Two-electron density-matrix bounds for cyclic C₃⁻ with C1–C3 at 1.7 Å, (9e, 8o)

The model geometry is C2v, with these bond lengths in Å: C1–C2, C2–C3 1.36; C1–C3 1.52. From there C1–C3 is set to 1.7 Å, with the other exactly given coordinates fixed. H is the Coulomb Hamiltonian of 9 electrons in the 8 natural orbitals of a ²A₁ CASSCF/cc-pVDZ solution, with 5 inner orbitals (3 a₁, 2 b₂) kept full. This finite model is defined by its integrals in double precision, and its lower bounds say nothing about the continuum.

Orbitals (C2v labels; main atomic weights):
1 (a₁): σ(C1–C3); C1/C3 2s 71%, C1/C3 2p 27%
2 (b₂): mixed; C1/C3 2s 69%, C1/C3 2p 24%
3 (a₁): mixed; C1/C3 2p 47%, C2 2p 33%
4 (b₁): π(C–C); C1/C3 2p 57%, C2 2p 42%
5 (a₁): mixed; C1/C3 2p 52%, C2 2p 34%
6 (a₂): π*(C1–C3); C1/C3 2p 100%
7 (b₁): π*(C1–C2, C2–C3); C2 2p 57%, C1/C3 2p 42%
8 (b₂): σ*(C1–C3); C1/C3 2p 90%

The determinant Φ with occupations |22221000⟩ and unpaired spins up lies at −113.3759 hartree. E is H's lowest doublet eigenvalue, in millihartree (mEh) from there, and −E will be called the correlation energy. How closely does each positivity condition bound E, and what does it forbid?

Energy bounds are rounded outwards (lower ones down, upper ones up). The gaps and percentages that follow come from the printed numbers, and are rounded down where marked ≥.

⟨H⟩ is linear in the one- and two-electron density matrices (the moments), so its minimum under conditions that every state obeys is a lower bound, here certified in interval arithmetic. The minimizing moments are called the optimum. With annihilators a, occupations n = a†a and their total N, ⟨B†B⟩ ≥ 0 for any linear combination B of monomials aa (D), a†a† (Q) or a†a (G). For aaa (T1) or a†aa (T2), the three-electron terms cancel in ⟨B†B + BB†⟩ ≥ 0. With S_z = S = 1/2, the sum rules are ⟨X(N↑ − 5)⟩ = ⟨X(N↓ − 4)⟩ = ⟨XS₊⟩ = 0 for X = 1 or a†a. They fix 10 ↑↑, 20 ↑↓ and 6 ↓↓ electron pairs, and 3, 12 and 6 hole pairs. The 804 distinct moments fill blocks of these sizes.
operators | A₁ | A₂ | B₁ | B₂
D, Q, ΔS_z = 0 | 18 | 14 | 16 | 16
D, Q, ΔS_z = ±1 | 5 | 7 | 8 | 8
G, ΔS_z = 0 | 36 | 28 | 32 | 32
G, ΔS_z = ±1 | 18 | 14 | 16 | 16
T1, ΔS_z = ±1/2 | 54 | 58 | 56 | 56
T1, ΔS_z = ±3/2 | 11 | 17 | 14 | 14
T2, ΔS_z = ±1/2 | 186 | 182 | 184 | 184
T2, ΔS_z = ±3/2 | 54 | 58 | 56 | 56

H couples Φ by V = 103 mEh to a function with occupations |22112010⟩ that lies Δ = 704 above it, so those two alone reach about Δ/2 − √(V² + Δ²/4) = −15. Full CI (594 ²A₁ functions) gives a state Ψ with the leading weights |22221000⟩ 0.912, |22112010⟩ 0.016, |22111101⟩ 0.0092, |22210101⟩ 0.0088, |22201200⟩ 0.0082, |22201020⟩ 0.0076 and occupations 1.983, 1.974, 1.956, 1.924, 1.008, 0.062, 0.048, 0.046. Ψ proves E ≤ −87.322 and is numerically exact, so a lower bound's gap to that is its own slack. Among cheaper upper bounds, CISD (70 functions) gives −80.0, CISDT (247 functions) gives −85.2 and CISDTQ (463 functions) gives −87.230, with excitations counted by orbital occupations.

In the ladder, Pauli caps each spin orbital at one electron. An eigenvalue is the least value of a condition's mean square over B with coefficients of norm 1, and the last column has those below −10⁻⁵ of the next two conditions, at each optimum.
conditions | E ≥ | gap | gap over −E | seconds | eigenvalues
D | −4400 | 4312.678 | 4939% | 0.6 | Q −3.4, G −16
D+Pauli | −3271 | 3183.678 | 3646% | 0.6 | Q −1.0, G −5.9
DQ | −793 | 705.678 | 808% | 0.6 | G −1.9, T1 −0.46
DG | −139.1 | 51.778 | 59% | 1 | Q −0.056, T1 −0.061
DQG | −116.3 | 28.978 | 33% | 1.1 | T1 −0.025, T2 −0.040
DQG+T1 | −97.43 | 10.108 | 12% | 2.5 | T2 −0.0079
DQG+T2 | −88.487 | 1.165 | 1.3% | 14 | T1 −0.00053
DQG+T1+T2 | −88.466 | 1.144 | 1.3% | 17 | –

D alone lets orbital 2 [mixed] hold 4.39 electrons, and Pauli closes 26% of the D gap.

The D+Pauli optimum violates Q, for example on orbital 2 [mixed]. For B = a†₂↑a†₂↓, B†B = (1−n₂↑)(1−n₂↓) = 1 − n₂↑ − n₂↓ + n₂↑n₂↓ has the mean 0.007 in Ψ, but −0.946 in that optimum. In all, Q closes 78% of the D+Pauli gap. Imposing this inequality alone gives E ≥ −3254, or 0.7% of the gain from Q.

The DQ optimum violates G, for example on orbitals 1 [σ(C1–C3)], 2 [mixed], 6 [π*(C1–C3)] and 7 [π*(C1–C2, C2–C3)]. Take B₁ = a†₂↓a₆↓ and B₂ = a†₁↑a₇↑.
rounded mean of | Ψ | DQ
B₁†B₁ = (1−n₂↓)n₆↓ = n₆↓ − n₂↓n₆↓ | 0.008 | −0.059
B₂†B₂ = (1−n₁↑)n₇↑ = n₇↑ − n₁↑n₇↑ | 0.003 | −0.127
B₁†B₂ = a†₆↓a₂↓a†₁↑a₇↑ = −a†₁↑a†₆↓a₇↑a₂↓ | 0.000 | 0.478
The last column's −0.127 for B₂ is already impossible, and the cross term makes it worse. For B = B₁ − B₂, ⟨B†B⟩ = −0.059 − 0.127 − 2×0.478 = −1.142, against 0.011 in Ψ. In all, G closes 96% of the DQ gap. Imposing this 2×2 block alone gives E ≥ −786, or 1.0% of the gain from G. All of G on these 4 orbitals gives E ≥ −768, or 3.7% of that gain.

The DG optimum violates Q, for example on orbitals 3, 5 [mixed]. For B = a†₃↑a†₅↑, B†B = (1−n₃↑)(1−n₅↑) = 1 − n₃↑ − n₅↑ + n₃↑n₅↑ has the rounded mean 0.000 in Ψ, but −0.009 in that optimum. In all, Q closes 44% of the DG gap. Imposing this inequality alone gives E ≥ −138.9, or 0.9% of the gain from Q. All of Q on these 2 orbitals gives E ≥ −138.6, or 2.2% of that gain.

The DQG optimum violates T1, for example on orbitals 4 [π(C–C)], 6 [π*(C1–C3)] and 7 [π*(C1–C2, C2–C3)]. Take B₁ = a₇↑a₆↓a₆↑ and B₂ = a₇↑a₄↓a₄↑ (braces are anticommutators).
rounded mean of | Ψ | DQG
{B₁†, B₁} = n₆↑n₆↓n₇↑ + (1−n₆↑)(1−n₆↓)(1−n₇↑) = 1 − n₆↑ − n₆↓ − n₇↑ + n₆↑n₆↓ + n₆↑n₇↑ + n₆↓n₇↑ | 0.932 | 0.936
{B₂†, B₂} = n₄↑n₄↓n₇↑ + (1−n₄↑)(1−n₄↓)(1−n₇↑) | 0.016 | 0.003
{B₁†, B₂} = [n₇↑ + (1−n₇↑)]a†₆↑a†₆↓a₄↓a₄↑ = a†₆↑a†₆↓a₄↓a₄↑ | −0.089 | −0.112
In the last column the cross term's size exceeds the Cauchy–Schwarz limit √(0.936×0.003) = 0.053. For B = B₁ + 6B₂, ⟨B†B + BB†⟩ = 0.936 + 36×0.003 − 12×0.112 = −0.300, against 0.440 in Ψ. In all, T1 closes 65% of the DQG gap. Imposing this 2×2 block alone gives E ≥ −116.0, or 1.6% of the gain from T1. All of T1 on these 3 orbitals gives E ≥ −115.3, or 5.3% of that gain.

The DQG optimum violates T2, for example on orbitals 3 [mixed], 4 [π(C–C)], 5 [mixed], 6 [π*(C1–C3)] and 7 [π*(C1–C2, C2–C3)]. Take B₁ = a†₃↓a₇↓a₆↓ and B₂ = a†₅↓a₆↓a₄↓.
rounded mean of | Ψ | DQG
{B₁†, B₁} = (1−n₃↓)n₆↓n₇↓ + n₃↓(1−n₆↓)(1−n₇↓) = n₃↓ − n₃↓n₆↓ − n₃↓n₇↓ + n₆↓n₇↓ | 0.928 | 0.937
{B₂†, B₂} = n₄↓(1−n₅↓)n₆↓ + (1−n₄↓)n₅↓(1−n₆↓) | 0.018 | −0.002
{B₁†, B₂} = [n₆↓ + (1−n₆↓)]a†₅↓a†₇↓a₄↓a₃↓ = a†₅↓a†₇↓a₄↓a₃↓ | −0.071 | −0.084
The last column's −0.002 for B₂ is already impossible, and the cross term makes it worse. For B = B₁ + 7B₂, ⟨B†B + BB†⟩ = 0.937 − 49×0.002 − 14×0.084 = −0.337, against 0.816 in Ψ. In all, T2 closes 96% of the DQG gap. Imposing this 2×2 block alone gives E ≥ −116.0, or 1.1% of the gain from T2. All of T2 on these 5 orbitals gives E ≥ −112.3, or 14% of that gain.

The DQG+T1 optimum violates T2, for example on orbitals 1 [σ(C1–C3)] and 2 [mixed]. For B = a†₂↑a₂↓a₁↓, {B†, B} = n₁↓(1−n₂↑)n₂↓ + (1−n₁↓)n₂↑(1−n₂↓) = n₂↑ − n₁↓n₂↑ + n₁↓n₂↓ − n₂↑n₂↓ has the mean 0.0008 in Ψ, but −0.0010 in that optimum. In all, T2 closes 89% of the DQG+T1 gap. Imposing this inequality alone gains next to nothing. All of T2 on these 2 orbitals gains next to nothing.

The optima's moments, here and above, are uncertified. In this selection, n with no arrow counts both spins, and S is an orbital's spin.
rounded mean of | Ψ | DQG+T1+T2 | DQG+T1 | DQG | DQ
n₁ | 1.983 | 1.982 | 1.974 | 1.959 | 1.197
n₂ | 1.974 | 1.972 | 1.967 | 1.951 | 1.176
n₃ | 1.956 | 1.954 | 1.946 | 1.945 | 1.451
n₄ | 1.924 | 1.921 | 1.917 | 1.914 | 1.375
n₅ | 1.008 | 1.007 | 1.003 | 0.999 | 1.144
n₆ | 0.062 | 0.065 | 0.087 | 0.103 | 0.972
n₇ | 0.048 | 0.050 | 0.056 | 0.069 | 0.856
n₈ | 0.046 | 0.048 | 0.051 | 0.059 | 0.829
a†₆↑a†₆↓a₄↓a₄↑ | −0.089 | −0.090 | −0.101 | −0.112 | −0.118
a†₇↑a†₇↓a₄↓a₄↑ | −0.085 | −0.086 | −0.095 | −0.113 | −0.018
a†₆↑a†₆↓a₂↓a₂↑ | −0.065 | −0.066 | −0.077 | −0.090 | −0.085
S₄·S₆ | −0.015 | −0.015 | −0.013 | −0.013 | 0.059
S₄·S₇ | −0.011 | −0.011 | −0.014 | −0.011 | −0.093

So −88.466 ≤ E ≤ −87.322. CISD provably holds at least 80.0/116.3 ≥ 68.7% of the correlation energy by DQG, and 80.0/88.466 ≥ 90.4% by DQG+T1+T2.